Bounds on the magnetization curve of the spin-1/2 Heisenberg antiferromagnet on the line graph of the prismatic pentagonal lattice, J = (1, 1/3, 1, 1/2, 1)

Spins 1/2 sit on the infinite line graph of the prismatic pentagonal lattice (a site on each of its bonds, with two sites joined if those bonds meet). Its 2D cell has five sites (A, B1, B2, C1, C2), and C1(−1,1) is C1 shifted by (−1,1) cells. Each cell's twelve bonds form five symmetry classes:
class 1, J₁ = 1: B1–C1(−1,1), B1–C2(0,1), B2–C1, B2–C2 (making chains)
class 2, J₂ = 1/3: C1–C2, C1–C2(1,0) (making chains)
class 3, J₃ = 1: A–B1, A–B1(−1,0), A–B2, A–B2(−1,0) (making one-dimensional strands)
class 4, J₄ = 1/2: B1–B2 (making dimers)
class 5, J₅ = 1: A–A(1,0) (making chains)
H = Σ J Sᵢ·Sⱼ − h Σ Sᶻᵢ counts each bond once, with ħ = 1. Bound the ground-state energy per site e at every h ≥ 0, and the field h* at which all spins become polarized.

Decimal bounds and ranges are rounded outwards (lower ends down, upper ends up). Gaps and the trial energy's size come from the rounded bounds.

Let c₁, c₂, c₃, c₄, c₅ be the mean of ⟨S·S⟩ over each class, and m that of ⟨Sᶻ⟩, which by site letter is m = (1/5)m(A) + (2/5)m(B) + (2/5)m(C). Then e = (4/5)c₁ + (2/15)c₂ + (4/5)c₃ + (1/10)c₄ + (1/5)c₅ − hm. A piece with total spin T has Tᶻ ≤ T, so any rising line under its levels, plotted against T, is an operator inequality in Tᶻ. Averaged over the piece's symmetry copies, it holds for these means in any state. S₁, S₂, … are a piece's spins as listed, and a sum of spins shares its letter with its quantum number.

The bond B1–C1(−1,1) has levels −3/4, 1/4 at T = 0, 1, so c₁ ≥ max[−3/4, m(B) + m(C) − 3/4].
The bond C1–C2 likewise gives c₂ ≥ max[−3/4, 2m(C) − 3/4].
The bond A–B1 likewise gives c₃ ≥ max[−3/4, m(A) + m(B) − 3/4].
The bond B1–B2 likewise gives c₄ ≥ max[−3/4, 2m(B) − 3/4].
The bond A–A(1,0) likewise gives c₅ ≥ max[−3/4, 2m(A) − 3/4].
(a) On the tetrahedron {A, B1, B2, A(1,0)}, T = S₁+S₂+S₃+S₄ gives S₁·S₂ + S₁·S₃ + S₁·S₄ + S₂·S₃ + S₂·S₄ + S₃·S₄ = (1/2)T(T+1) − 3/2. Its lowest level for each T is −3/2, −1/2, 3/2 at T = 0, 1, 2, and Tᶻ averages to 2m(A) + 2m(B). So
  4c₃ + c₄ + c₅ ≥ max[−3/2, 2m(A) + 2m(B) − 3/2, 4m(A) + 4m(B) − 5/2].
(b) On the triangle {B2, C1, C2}, T = S₁+S₂+S₃ gives S₁·S₂ + S₁·S₃ + S₂·S₃ = (1/2)T(T+1) − 9/8. Its lowest level for each T is −3/4, 3/4 at T = 1/2, 3/2, and Tᶻ averages to m(B) + 2m(C). So
  2c₁ + c₂ ≥ max[−3/4, (3/2)m(B) + 3m(C) − 3/2].
(c) On the 5-site piece {B1, C2(0,1), C1(−1,1), A, A(1,0)}, K = S₄+S₅, L = S₂+S₃+K and T = S₁+L give 2S₁·L + S₄·S₅ = T(T+1) − L(L+1) + (1/2)K(K+1) − 3/2. Its lowest level for each T is −11/4, −11/4, 9/4 at T = 1/2, 3/2, 5/2, and Tᶻ averages to 2m(A) + m(B) + 2m(C). So
  4c₁ + 4c₃ + c₅ ≥ max[−11/4, 10m(A) + 5m(B) + 10m(C) − 41/4].

Minimizing e under these, with c₁ ≤ 1/4, c₂ ≤ 1/4, c₃ ≤ 1/4, c₄ ≤ 1/4, c₅ ≤ 1/4, |m(A)| ≤ 1/2, |m(B)| ≤ 1/2 and |m(C)| ≤ 1/2, gives a broken line:
h | optimal c₁, c₂, c₃, c₄, c₅ | optimal m(A), m(B), m(C) | e ≥
0 to 1 | −1/2, 1/4, 0, −3/4, −3/4 | 0, 0, 1/4 | −71/120 − (1/10)h
1 to 3 | −1/2, 1/4, −1/4, 1/4, 1/4 | 1/2, 0, 1/4 | −59/120 − (1/5)h
3 to 4 | 1/4, 1/4, 0, 1/4, −3/4 | 0, 1/2, 1/2 | 13/120 − (2/5)h
above 4 | 1/4, 1/4, 1/4, 1/4, 1/4 | 1/2, 1/2, 1/2 | 61/120 − (1/2)h
As e is concave in h, and its slope is at least −1/2, only the corners need proof, each by a positive combination of the inequalities:
  h = 0: e = (1/15)(−c₂) + (1/10)(4c₃ + c₄ + c₅) + (1/5)(2c₁ + c₂) + (1/10)(4c₁ + 4c₃ + c₅) ≥ −1/60 − 3/20 − 3/20 − 11/40 = −71/120
  h = 1: e = (1/15)(−c₂) + (1/10)(4c₃ + c₄ + c₅ − 2m(A) − 2m(B)) + (1/15)(2c₁ + c₂) + (1/15)(4c₁ + 2c₂ − 3m(B) − 6m(C)) + (1/10)(4c₁ + 4c₃ + c₅) ≥ −1/60 − 3/20 − 1/20 − 1/5 − 11/40 = −83/120
  h = 3: e = (4/15)(−c₂) + (1/10)(−c₄) + (1/10)(4c₃ + c₄ + c₅ − 2m(A) − 2m(B)) + (1/10)(4c₃ + c₄ + c₅ − 4m(A) − 4m(B)) + (1/5)(4c₁ + 2c₂ − 3m(B) − 6m(C)) ≥ −1/15 − 1/40 − 3/20 − 1/4 − 3/5 = −131/120
  h = 4: e = (8/15)(−m(C)) + (4/5)(c₁ − m(B) − m(C)) + (2/15)(c₂ − 2m(C)) + (1/10)(−c₄) + (1/5)(4c₃ + c₄ + c₅ − 4m(A) − 4m(B)) ≥ −4/15 − 3/5 − 1/10 − 1/40 − 1/2 = −179/120

Trial states give upper bounds. In the cone state the spins have azimuth 0° at A, 180° at B1, 180° at B2, 0° at C1, 0° at C2 in every cell, and one polar angle θ. So e ≤ −(7/24) sin²θ + (61/120) cos²θ − (1/2)h cos θ, which is least at cos θ = (5/16)h, up to 1.
State 1 has B1 and B2 down and the rest up: c₁ = −1/4, c₂ = 1/4, c₃ = −1/4, c₄ = 1/4, c₅ = 1/4 and m = 1/10, so e ≤ −7/24 − (1/10)h.
State 2 has all spins up: c₁ = 1/4, c₂ = 1/4, c₃ = 1/4, c₄ = 1/4, c₅ = 1/4 and m = 1/2, so e ≤ 61/120 − (1/2)h.

The pieces are added one at a time below. Gaps are relative to 0.291, the size of the trial energy at h = 0. The last column is what the inequalities allow once e is at most the trial energy, before that is rounded.
h | e ≥ from bonds | with (a) | with (b) | with (c) | e ≤ | gap | m over its saturated value
0 | −1.525 | −1.025 | −0.692 | −0.592 | −0.291 (state 1) | 103% | ≤ 0.54
1 | −1.525 | −1.025 | −0.792 | −0.692 | −0.391 (state 1) | 103% | ≤ 0.70
2 | −1.525 | −1.092 | −0.892 | −0.892 | −0.604 (cone) | 99% | 0.01 to 0.89
3 | −1.592 | −1.192 | −1.092 | −1.092 | −0.994 (cone) | 34% | 0.30 to 1.00

Above h = 4 the lower bound equals the polarized state's energy, so h* ≤ 4. The cone is lower than that state up to h = 16/5. Small tilts εu, with u = 1, 0, 0, 0, 0 on A, B1, B2, C1, C2 and reversed with each step along the first axis, do better. As Σ(uᵢ − uⱼ)² is 0, 0, 4, 0 and 4 by class, they change a cell's energy by ε²/2 times hΣSᵢuᵢ² − ΣJSᵢSⱼ(uᵢ − uⱼ)² = (1/2)h − 2, which is negative for h < 4. So h* = 4 exactly.